Temple and Lehmann bounds for a charge with two screening lengths in the s wave

In the continuum in three dimensions, H = −½∇² + V(r) in atomic units, with V(r) = −(12e^(−r) + 10e^(−4r))/r. Bound the lowest level E with ℓ = 0, using N-term polynomials in r times r e^(−20r) or in r² times r e^(−125r²) as reduced radial functions. Errors are relative to the binding energy.

Bounds are rounded outwards (lower ones down, upper ones up), and Temple's parameter ρ is rounded down. Errors and the gap come from the printed numbers.

Temple's bound, E ≥ ⟨H⟩ − σ²/(ρ − ⟨H⟩) with σ² = ⟨H²⟩ − ⟨H⟩², follows from (H − E)(H − ρ) ≥ 0. It needs a ρ above ⟨H⟩ and no higher than the rest of this sector's spectrum. Interval arithmetic shows V ≥ −22/r. That Coulomb potential, a constant plus ½[−b/r] with b = 44, adds ½[−b²/(2n + 2)²] to that constant for n nodes. It therefore has its second level at ½[−(44/4)²] ≈ −60.5, so take ρ = −60.5. For reference, node counting gives −195.288003 < E < −195.288002. The tables give the N-term Ritz upper bound, that state's variance and Temple bound, and Lehmann's lower bound. Brackets give errors from the middle of the node count's interval.

For u = r e^(−20r), Hu/u = 20/r − 200 − 12e^(−r)/r − 10e^(−4r)/r. ⟨1/r⟩ = 20, ⟨e^(−r)/r⟩ = 32000/1681 ≈ 19.0363 and ⟨e^(−4r)/r⟩ = 2000/121 ≈ 16.5289, so ⟨H⟩ ≈ −193.725. The square is 400/r² − 8000/r + 40000 − 480e^(−r)/r² + 4800e^(−r)/r + 144e^(−2r)/r² − 400e^(−4r)/r² + 4000e^(−4r)/r + 240e^(−5r)/r² + 100e^(−8r)/r², so ⟨H²⟩ ≈ 320000.0 − 160000.0 + 40000.0 − 374634.1 + 91374.2 + 109714.3 − 290909.1 + 66115.7 + 170666.7 + 66666.7 ≈ 38994 and σ² ≈ 1465. Temple subtracts 1465/133.2 ≈ 11.00.
With u normalized and ru added, the matrices of 1, H and H² are S ≈ [[1, 0.075], [0.075, 0.0075]], H ≈ [[−193.725, −13.6563], [−13.6563, −0.827616]] and G ≈ [[38994.3, 3271.36], [3271.36, 476.811]]. From the unrounded entries, Ritz's equation is λ² + 123.78659λ − 13955.222 ≈ 0. Lehmann's bound, the best Temple bound in the span, is the root below ρ of det(G − ρH − λ(H − ρS)), here λ² − 673.41884λ − 169743.36 ≈ 0.
N | Ritz | its σ² | its Temple bound | Lehmann
1 | −193.7 (0.81%) | 1470 | −204.8 (4.9%) | −204.8 (4.9%)
2 | −195.257 (0.016%) | 63.6 | −195.73 (0.23%) | −195.378 (0.046%)
3 | −195.28739 (0.00031%) | 1.98 | −195.303 (0.0077%) | −195.2903 (0.0012%)
4 | −195.287988 (7.4×10⁻⁶%) | 0.0632 | −195.28846 (0.00023%) | −195.288065 (0.000032%)
At N = 4, the Ritz state's innermost 1% of probability carries 83% of σ², and its outermost 1% carries 3%. The node count's ρ = −26 would take Lehmann's bound to −195.288023 (0.000010%).

For u = r e^(−125r²), Hu/u = 375 − 31250r² − 12e^(−r)/r − 10e^(−4r)/r. ⟨r²⟩ = 3/500 = 0.006, ⟨e^(−r)/r⟩ ≈ 16.8759 and ⟨e^(−4r)/r⟩ ≈ 14.3538, so ⟨H⟩ ≈ −158.549. The square is 140625 − 23437500r² + 976562500r⁴ − 9000e^(−r)/r + 750000r e^(−r) + 144e^(−2r)/r² − 7500e^(−4r)/r + 625000r e^(−4r) + 240e^(−5r)/r² + 100e^(−8r)/r², so ⟨H²⟩ ≈ 140625.0 − 140625.0 + 58593.8 − 151883.5 + 49230.5 + 67136.6 − 107653.3 + 32099.3 + 101267.9 + 38406.8 ≈ 87198 and σ² ≈ 62060. Temple subtracts 62060/98.05 ≈ 632.9.
Adding r²u gives S ≈ [[1, 0.006], [0.006, 0.00006]], H ≈ [[−158.549, −0.926277], [−0.926277, −0.00169871]] and G ≈ [[87197.9, 269.173], [269.173, 3.0123]]. From the unrounded entries, Ritz's equation is λ² + 4.01423λ − 24527.4 ≈ 0. Lehmann's is λ² + 206.671λ − 356012 ≈ 0.
N | Ritz | its σ² | its Temple bound | Lehmann
1 | −158.5 (19%) | 62060 | −792 (306%) | −792 (306%)
2 | −158.6 (19%) | 63730 | −809 (314%) | −709 (263%)
3 | −177.9 (8.9%) | 62200 | −708 (263%) | −533 (173%)
4 | −179 (8.3%) | 65500 | −732 (275%) | −518 (165%)
6 | −185.2 (5.2%) | 66400 | −718 (268%) | −462 (137%)
8 | −188.109 (3.7%) | 65959 | −705 (261%) | −436 (123%)
At N = 8 (2.0 s), the Ritz state's innermost 1% of probability carries 81% of σ², and its outermost 1% carries 1%.

With ρ = −60.5, the tables give at best −195.288065 ≤ E ≤ −195.287988, a gap of 0.000039%.